18 particles with the Yukawa repulsion exp(−2r)/r in a periodic 3D cell

18 identical classical particles lie in a periodic cell of volume 18, which is a cube. They and their images interact by v(r) = exp(−2r)/r. Enclose e₀, the least value of the energy per particle e.

Bounds are rounded outwards (lower ones down, upper ones up). Gaps come from the printed bounds.

The edges are 2.621, 2.621, 2.621, and the wave exp(2πik·x) with indices (n₁ n₂ n₃) has k² = q/6.868, where q = n₁² + n₂² + n₃². Take Ewald's split v = s + w with s = ∫ exp(−τr²) exp(−1/τ) dτ/√(πτ) over τ > π, and let a hat denote the Fourier transform. Then e = b + ½ Σ s(r) + ½ Σ m ŵ(k). The first sum is over a particle's partners and images, averaged over particles, and the second over k ≠ 0, with m = |Σ exp(2πik·x)|²/324. The constant is b = [ŵ(0) − w(0)]/2 = 0.84012. Both sums are nonnegative, so e₀ ≥ 0.8401.

A Bravais lattice fits if its reciprocal basis has integer indices with determinant ±18. The best found are:
basis | q | first three r (partners) | ½ Σ s | ½ Σ m ŵ | e, at most
(1 −1 −2) (0 3 0) (2 −1 2) | 6, 9, 9 | 0.977 (2), 1.06 (2), 1.09 (2) | 0.02567 | 0.02570 | 0.8915
(1 2 1) (0 2 −2) (2 −1 −2) | 6, 8, 9 | 0.966 (2), 1.03 (2), 1.146 (2) | 0.0266 | 0.0263 | 0.8931
(1 1 2) (0 3 0) (3 0 0) | 6, 9, 9 | 0.977 (4), 1.235 (6), 1.31 (4) | 0.02769 | 0.02657 | 0.8944
(1 −1 −2) (0 2 −2) (3 0 0) | 6, 8, 9 | 0.966 (2), 0.977 (2), 1.201 (2) | 0.02858 | 0.02728 | 0.8960
The best of 304 numerical descents is lower by 0.0034. A particle's nearest partners average 0.44 at 0.91, 2.67 at 1.07, 4 at 1.11, 2.67 at 1.13, 1.33 at 1.31 and 2.67 at 1.36, and its verified energy gives e₀ ≤ 0.8881.

Following Delsarte and Yudin, move a function g(x) = Σ g_k cos(2πk·x)/18 from the first sum to the second. Both stay nonnegative if g lies below s summed over images and g_k ≥ −ŵ(k), and the bound rises by [g₀ − g(0)]/2. Linear programs find g, and Taylor bounds on boxes prove the inequality. Gaps are relative to the 0.0480 between b and the upper bound. Unused waves have g_k = 0, so their ½ Σ m ŵ is dropped, which is listed for the best trial on the same scale. The relaxed (dual) optimum can give an unused wave an impossible m ≤ −0.002, and the first with k² < 5.5 is named.
q up to | waves | lower bound | gap | dropped | violated | seconds
2 | 18 | 0.8442 | 91% | 45% | m(1 1 1) = −0.56 | 0.2
5 | 56 | 0.8588 | 61% | 45% | m(2 1 1) = −0.019 | 0.2
8 | 92 | 0.8617 | 55% | 14% | m(3 1 1) = −0.089 | 0.2
16 | 256 | 0.8790 | 19% | 0.12% | m(3 2 2) = −0.033 | 0.5
25 | 514 | 0.8797 | 18% | under 0.1% | m(5 1 0) = −0.0085 | 0.8
33 | 798 | 0.8797 | 18% | under 0.1% | m(4 3 3) = −0.012 | 0.6
So 0.8797 ≤ e₀ ≤ 0.8881.

Some waves of the best certificate, with m averaged over those related by symmetry (uncertified; 0 means zero within the solvers' tolerance):
indices | number | q | k | ŵ | ŵ + g_k | m, relaxed | m, trial
(1 0 0) | 6 | 1 | 0.382 | 0.593 | 0.596 | 0 | 0
(1 1 0) | 12 | 2 | 0.540 | 0.236 | 0.226 | 0 | 0.0018
(1 1 1) | 8 | 3 | 0.661 | 0.109 | 0.0932 | 0 | 0.0002
(2 0 0) | 6 | 4 | 0.763 | 0.0543 | 0.0374 | 0 | 0.00069
(2 1 0) | 24 | 5 | 0.853 | 0.0284 | 0.0135 | 0 | 0
(2 1 1) | 24 | 6 | 0.935 | 0.0153 | 0.0031 | 0 | 0.025
(2 2 0) | 12 | 8 | 1.079 | 0.00471 | 0 | 0.40 | 0.36
(2 2 1) | 24 | 9 | 1.145 | 0.00267 | 0 | 0.15 | 0.11
(3 0 0) | 6 | 9 | 1.145 | 0.00267 | 0 | 0.012 | 0
(3 1 0) | 24 | 10 | 1.207 | 0.00153 | 0 | 0.19 | 0.13
(3 1 1) | 24 | 11 | 1.266 | 0.000888 | 0.00035 | 0 | 0.097
(2 2 2) | 8 | 12 | 1.322 | 0.000518 | 0.0017 | 0 | 0.0096
Over all waves, and from unrounded values, the trial's ½ Σ (ŵ + g_k) m is 59% of the gap, with 30% from (1 1 0), and its pairs' s − g is the rest.

The infinite fcc crystal has e = 0.8802. That lies within the enclosure, so no frustration is proved.